Which operators carry a lower bound: the out-of-plane π electrons of the radical C=C=[N] with its C2–N bond stretched to 1.50 Å

The radical C₂H₂N (SMILES C=C=[N], with its heavy atoms numbered from the left), with its C2–N bond stretched from 1.16 to 1.50 Å. Bond lengths in Å: C1–C2 1.35. We keep 3 electrons in 3 localized ROHF/cc-pVDZ orbitals of the doublet, and freeze the other 18. Filled in the mean field: 1 = π(C1–C2). Half filled: 2 = p(N). Empty: 3 = π*(C1–C2).

Let a_p and b_p remove an up and a down electron from orbital p, and E_pq = a_p†a_q + b_p†b_q. Then H = Σ h_pq E_pq + ½ Σ (pq|rs) (E_pq E_rs − δ_qr E_ps) is defined by these rounded integrals, with h_pq = h_qp and (pq|rs) = (qp|rs) = (rs|pq). Any others are set to zero. That can drop small repulsion integrals, apart from their mean field, which we add to h. With that and the rounding, this H is only a model of the active space. Energies are in millihartree.
h11 = −1140, h22 = −978, h33 = −825, h12 = −42, h13 = 65, h23 = 45
(11|11) = 446, (11|22) = 264, (11|33) = 453, (22|22) = 626, (22|33) = 298, (33|33) = 486
(12|12) = 29, (13|13) = 127, (23|23) = 41
(11|12) = −33, (11|13) = −14, (11|23) = −39, (22|12) = 75, (22|13) = −37, (22|23) = 99, (33|12) = −25, (33|13) = −24, (33|23) = −34
(12|13) = −32, (12|23) = 29, (13|23) = −23

E₀ is the lowest energy of this finite-basis H for 3 electrons with total spin 1/2. ⟨H⟩ is linear in the moments γ_pq = ⟨E_pq⟩ and Γ(pq|rs) = ⟨E_pq E_rs⟩ − δ_qr γ_ps, the spin-free one- and two-electron reduced density matrices (RDMs). As H is real, we can take the state to be real, with γ_pq = γ_qp and Γ(pq|rs) = Γ(rs|pq) = Γ(qp|sr). Minimizing ⟨H⟩ over all values of the moments that meet a chosen set of necessary conditions is a semidefinite program, and gives a lower bound (the variational 2-RDM method, or bootstrap).

Our operators are the excitations E_pq, the triplet excitations M_pq = √6 b_p†a_q, the singlet pairs S_pq = b_q a_p + b_p a_q, the triplet pairs T_pq = √6 a_q a_p, the hole pairs S† and T†, and c_p = √2 a_p and c†. The square roots only clear fractions. Averaging a state over all directions of its spin leaves γ and Γ unchanged, so we always do so, for trial states too. Then γ and Γ determine the averages of our operators' products. Normal ordering gives
⟨M_pq†M_rs⟩ = 3δ_pr γ_qs − Γ(qp|rs) − 2Γ(qs|rp)
⟨S_pq†S_rs⟩ = Γ(pr|qs) + Γ(ps|qr)
For holes, add 2δ_pq w_rs + 2δ_rs w_pq − δ_ps w_rq − δ_rq w_ps to each Γ(pq|rs), where w = δ − γ.

The N-representability conditions that we impose are:
- Sum rules, two for the number of electrons and one for the total spin: R = Σ γ_pp − 3, R_pq = Σ_r Γ(pq|rr) − 2γ_pq and V = Σ Γ(pq|qp) are zero.
- Box bounds: 0 ≤ γ_pp ≤ 2, 0 ≤ Γ(pp|qq) ≤ 4, and any other γ is within ±1 and Γ within ±2.
- ⟨A†A⟩ ≥ 0 for each single operator A above.
- The square O†O has ⟨O†O⟩ ≥ 0 for every real combination O of the operators in a chosen basis, so that their moment matrix ⟨A†B⟩ is positive semidefinite. It has a block for each type of operator, and the constant 1 counts as type E. Complete blocks give the P (S, T), Q (S†, T†) and G (E, M) conditions.

This H is small enough to diagonalize, so we do that first. To make a trial state, we take the main kets of the exact lowest state, and optimize and round their amplitudes. This trial state, which we don't normalize, gives an upper bound. In its kets, pq creates the singlet pair a_p†b_q† + a_q†b_p†, pp creates a_p†b_p†, and a lone p creates a_p†.
ψ = 100|11 2⟩ − 18|33 2⟩ + 13|23 1⟩ − 7|22 1⟩ − 7|22 3⟩ + 6|13 2⟩ − 4|33 1⟩ − 3|11 3⟩
Its energy is U ≈ −2345.158, and its correlation energy, counted from its first ket, is 32. The orbitals hold 1.90, 1.01 and 0.09 electrons. By the gap we mean U minus the lower bound, and by a gain or loss a rise or fall of the lower bound. We also use E₀ to judge our progress and decide when to stop.

We start with all 43 operators in the basis. The bound is then −2346.294, and the gap is 1.136. Adding the T1 and T2 conditions as well, ⟨O†O + OO†⟩ ≥ 0 for every cubic O, would leave 0.051. The question is which of our operators the bound needs, if we let the gap grow to a limit of about 5.4. Choices are made before rounding, and ties or very near ties are broken arbitrarily. Gains, losses and computed bounds follow from the rounded gaps, so a very small gain or loss shows as zero. Moments, matrix entries, weights and other diagnostics are each rounded from unrounded values, so they can disagree in the last digits, or show as zero when small. Numbers are computed in floating point unless they are called proved. Proved bounds are rounded outwards, and the windows between them come from the printed numbers, as do percentages. By the minimizer we mean the optimal moments, taken near their analytic centre if they aren't unique.

Leaving aside the smallest blocks:
block | operators | gap without it | gap with no other block
E | 10 | 1.139 | 24.12
M | 9 | 3.52 | 126.1
S | 6 | 2.645 | 368
S† | 6 | 2.116 | 394
T | 3 | 1.136 | 2273
T† | 3 | 1.136 | 2103

The dual solution is a certificate: it writes ⟨H⟩ as the bound plus nonnegative terms, such as weighted squares. A term's slack is its value in ψ, so the slacks add up to the gap and show where the bound, or ψ, falls short. In a tight certificate, an operator's square can therefore have a large weight only if the operator nearly annihilates ψ. A certificate's split into squares isn't unique, so squares that we quote in different places can come from different splits.

These are some of the certificate's main squares:
weight | operator | slack
197 | S13 + 0.18 S22 − 0.04 S23 + … | 0.01
84 | M13 − 0.19 M31 − 0.14 M22 + 0.05 M21 + … | 0.70
69 | S22 + 0.71 S23 + 0.12 S33 + … | 0.03
53 | S22† + 0.61 S12† − 0.47 S13† + 0.11 S11† + … | 0.02
33 | E11 + 0.98 E33 − 0.49 E23 − 1.98 + … | 0.04
17 | S11† − 0.91 S12† + 0.81 S13† − 0.27 S23† + … | 0.11
16 | S33 − 0.85 S23 − 0.27 S12 + 0.23 S11 | 0.21
Since S13 takes an electron from the nearly empty π*(C1–C2), it nearly annihilates ψ, and its square averages to only 0.0024 there.
To see why M13 and M31 go together, note that M13|33 2⟩ = −M31|11 2⟩. These kets have amplitudes −18 and 100 in ψ, so they cancel in M13 − 0.18 M31. Its square averages to 0.068 in ψ, against 0.25 for M13 alone.
Since S13† puts an electron into the nearly full π(C1–C2), it nearly annihilates ψ, and its square averages to only 0.0093 there.

We first remove the whole of blocks E, T, T†, c and c†, which leaves a gap of 1.139. We then try removing each operator in turn, and drop M11 and M33, which add little. That leaves a gap of 1.142. From here we remove one operator at a time. Removing an operator is like adding an infinite ε to its diagonal entry in the moment matrix. As ε grows, the bound falls at the rate Z, the operator's diagonal entry in the certificate's Gram matrix. But Z shrinks as other operators take over, at first over the range r = −Z/(dZ/dε). So Zr is a rough guide to the loss. It is usually too low, and far too low if the others can't take over fully. One extra solve gives Z and r for every operator, from the interior-point solver's Hessian on the central path at a barrier weight of gap/200. The first time, we try every removal by solving again. After that we try the four with the least Zr, five at random, and those that lost least when last tried. We take the one that loses least, and the tables show it with a random sample of the others that we tried.

With 19 operators left, the gap is 1.142. We try 19 removals, and show 8.
operator | Z | r | Zr | loss
M22 | 1.6 | 3.1 | 5.0 | 2.56
M23 | 0.14 | 0.089 | 0.012 | 0.014
M31 | 2.9 | 11 | 32 | 2.66
S13 | 184 | 0.0075 | 1.4 | 18.75
S11† | 21 | 0.70 | 15 | 34.2
S13† | 40 | 0.0017 | 0.068 | 29.8
S22† | 65 | 0.043 | 2.8 | 22.20
S33† | 0.87 | 2.0 | 1.7 | 3.83
We remove M23, which moves an electron from π*(C1–C2) to p(N) and flips its spin.

Next we remove M12, which leaves a gap of 1.163.

With 17 operators left, the gap is 1.163. We try 8 removals, and show 6.
operator | Z | r | Zr | loss
M21 | 0.27 | 4.0 | 1.1 | 1.654
M22 | 1.6 | 6.0 | 10 | 2.56
M32 | 0.059 | 4.3 | 0.25 | 0.527
S12 | 1.5 | 0.63 | 0.95 | 1.95
S13† | 39 | 0.0015 | 0.059 | 90.1
S23† | 1.4 | 0.58 | 0.81 | 2.10
We remove M32, which moves an electron from p(N) to π*(C1–C2) and flips its spin. That makes S12 matter more: its loss rises from 1.95 to 6.68.
The new minimizer has Γ(13|13) = −0.365 (−0.336 in ψ; coefficient 127 in ⟨H⟩, counting every term with this moment) and Γ(13|23) = 0.06 (0.03 in ψ; coefficient −46 in ⟨H⟩). For A = M13, B = M31, C = M22 and D = M32,
⟨A†A⟩ = 3γ33 − 2Γ(11|33) − Γ(13|31) = 0.2678
⟨A†B⟩ = −3Γ(13|13) = 1.096, ⟨B†B⟩ = 3γ11 − 2Γ(11|33) − Γ(13|31) = 5.68
⟨A†C⟩ = −2Γ(12|23) − Γ(13|22) = 0.459, ⟨B†C⟩ = −2Γ(12|23) − Γ(13|22) = 0.46, ⟨C†C⟩ = 3γ22 − 3Γ(22|22) = 2.97
⟨A†D⟩ = −3Γ(13|23) = −0.190, ⟨B†D⟩ = 3γ12 − 2Γ(12|33) − Γ(13|32) = 0.22, ⟨C†D⟩ = −3Γ(22|23) = 0.06, ⟨D†D⟩ = 3γ22 − 2Γ(22|33) − Γ(23|32) = 2.86
So O = A − 0.2B − 0.13C + 0.1D has ⟨O†O⟩ = −0.0084, against 0.033 in ψ.

With 16 operators left, the gap is 1.690. We try 10 removals, and show 8.
operator | Z | r | Zr | loss
M21 | 0.27 | 3.6 | 1.0 | 1.38
M22 | 1.3 | 3.6 | 4.7 | 2.09
M31 | 2.7 | 6.3 | 17 | 2.11
S11 | 1.2 | 1.6 | 1.9 | 6.14
S12 | 2.7 | 0.94 | 2.5 | 6.68
S13 | 170 | 0.0030 | 0.51 | 68.9
S23 | 57 | 0.41 | 23 | 125.9
S13† | 51 | 0.00093 | 0.047 | 89.8
We remove M21, which moves an electron from π(C1–C2) to p(N) and flips its spin. That makes S11 matter more: its loss rises from 6.14 to 9.15.
The new minimizer has Γ(13|13) = −0.39 (−0.34 in ψ; coefficient 127 in ⟨H⟩) and Γ(13|31) = −0.002 (−0.026 in ψ; coefficient 127 in ⟨H⟩). For A = M13, B = M31, C = M21 and D = M22,
⟨A†A⟩ = 3γ33 − 2Γ(11|33) − Γ(13|31) = 0.269
⟨A†B⟩ = −3Γ(13|13) = 1.159, ⟨B†B⟩ = 3γ11 − 2Γ(11|33) − Γ(13|31) = 5.71
⟨A†C⟩ = −3Γ(12|13) = −0.26, ⟨B†C⟩ = −2Γ(11|23) − Γ(12|31) = 0.08, ⟨C†C⟩ = 3γ11 − 2Γ(11|22) − Γ(12|21) = 2.86
⟨A†D⟩ = −2Γ(12|23) − Γ(13|22) = 0.40, ⟨B†D⟩ = −2Γ(12|23) − Γ(13|22) = 0.40, ⟨C†D⟩ = 3γ12 − 3Γ(12|22) = 0.02, ⟨D†D⟩ = 3γ22 − 3Γ(22|22) = 2.98
So O = A − 0.2B + 0.1C − 0.1D has ⟨O†O⟩ = −0.027, against 0.018 in ψ.

With 15 operators left, the gap is 3.07. We try 11 removals, and show 6.
operator | Z | r | Zr | loss
M13 | 43 | 0.039 | 1.7 | 0.73
M22 | 0.58 | 1.0 | 0.58 | 0.73
M31 | 1.7 | 1.1 | 1.9 | 0.73
S11 | 2.3 | 1.4 | 3.2 | 9.15
S22 | 65 | 0.0064 | 0.42 | 146.3
S23 | 77 | 0.14 | 11 | 124.5
We remove M13, which moves an electron from π*(C1–C2) to π(C1–C2) and flips its spin. That makes S33† matter more: its loss rises from 6.18 to 13.79.
The new minimizer has Γ(13|13) = −0.41 (−0.34 in ψ; coefficient 127 in ⟨H⟩) and Γ(13|31) = 0.001 (−0.026 in ψ; coefficient 127 in ⟨H⟩). For A = M13, B = M31 and C = M22,
⟨A†A⟩ = 3γ33 − 2Γ(11|33) − Γ(13|31) = 0.276
⟨A†B⟩ = −3Γ(13|13) = 1.236, ⟨B†B⟩ = 3γ11 − 2Γ(11|33) − Γ(13|31) = 5.71
⟨A†C⟩ = −2Γ(12|23) − Γ(13|22) = 0.40, ⟨B†C⟩ = −2Γ(12|23) − Γ(13|22) = 0.40, ⟨C†C⟩ = 3γ22 − 3Γ(22|22) = 2.98
So O = A − 0.2B − 0.1C has ⟨O†O⟩ = −0.024, against 0.031 in ψ.

Next we remove these, with the gap after each: M22 → 3.80; M31 → 3.80.

Every removal that we try now would take the gap past our limit, so we stop. A check of all the removals shows that the cheapest, of S12, would raise it to 10.67. We end with these 12 operators, for which the bound is −2348.96 and the gap is 3.80:
Complete blocks: S, S†

Losses don't add. Two operators that can stand in for each other lose more together than the sum, and two that need each other lose less. We try a random 40 of the 54 pairs that share an orbital or a block. These are the three that lose most relative to the sum, the two that lose least, and three more at random:
A | B | without A | without B | without both
S11 | S11† | 16.69 | 93.0 | 737
S12 | S11† | 6.87 | 93.0 | 183.4
S12 | S12† | 6.87 | 78.9 | 776
S12 | S23† | 6.87 | 8.35 | 120.8
S13 | S33 | 67.7 | 68.0 | 130.1
S22 | S23 | 145.6 | 123.8 | 190.5
S22 | S33 | 145.6 | 68.0 | 188.5
S22 | S12† | 145.6 | 78.9 | 676

For comparison, a greedy search upwards from an empty basis picks these, with the gap after each: S12†, S22† and S23† → 1459; S11†, S13† and S33† → 394; S22 and S23 → 207.0; S13 and S33 → 28.55; S11 → 10.67; S12 → 3.80.

For a proof in whole numbers, we take the conditions that we chose, and leave out operators or split blocks wherever that loses little. We then search for whole numbers near their sum-of-squares certificate for 4⟨H⟩, by lattice reduction and simulated annealing, having found nothing good enough for 2⟨H⟩. Each Gram matrix Z below is given by its lower triangle. It is positive semidefinite, since in Gaussian elimination every pivot is positive, and so Σ Z_AB ⟨A†B⟩ ≥ 0.

S13: 527
S23: −74 407
S22: 14 201 301
S33: 63 −45 35 284
S12: 0 62 0 −31 16
S11: 18 −25 0 64 −9 15
Pivots: 527, 397, 197, 260, 0.08, 0.02

S12†: 356
S11†: −53 287
S22†: 154 29 255
S13†: −128 86 44 237
S33†: −15 63 6 21 14
S23†: 54 −39 11 −18 −9 13
Pivots: 356, 279, 179, 133, 0.13, 0.03

Sum rules: −1987 R + 416 R11 − 16 R12 − 528 R13 + 268 R22 − 56 R23 + 504 R33 − 128 V
Subtract the averages of all these from 4⟨H⟩. For example, these coefficients of 4⟨H⟩ split as follows:
γ12: −336 = −368 (S†) + 32 (sum rules)
Γ(12|21): 116 = 16 (S) + 356 (S†) − 256 (sum rules)
Γ(12|22): 600 = 616 (S†) − 16 (sum rules)
Γ(12|23): 232 = 124 (S) + 108 (S†)
Γ(13|13): 508 = 256 (S) + 252 (S†)
The remainder is −9397 + γ33 + 128Γ(11|33), which by the box bounds is at least −9397.
So E₀ ≥ −9397/4. The computed bound was −2348.96, so this shorter proof gives up 0.29.

With the trial state, we have proved −2349.25 ≤ E₀ ≤ −2345.15, a window of 4.10, or 13% of ψ's correlation energy. Our earlier diagonalization gave E₀ ≈ −2345.21, so the lower bound is off by 4.04 and the upper by 0.06.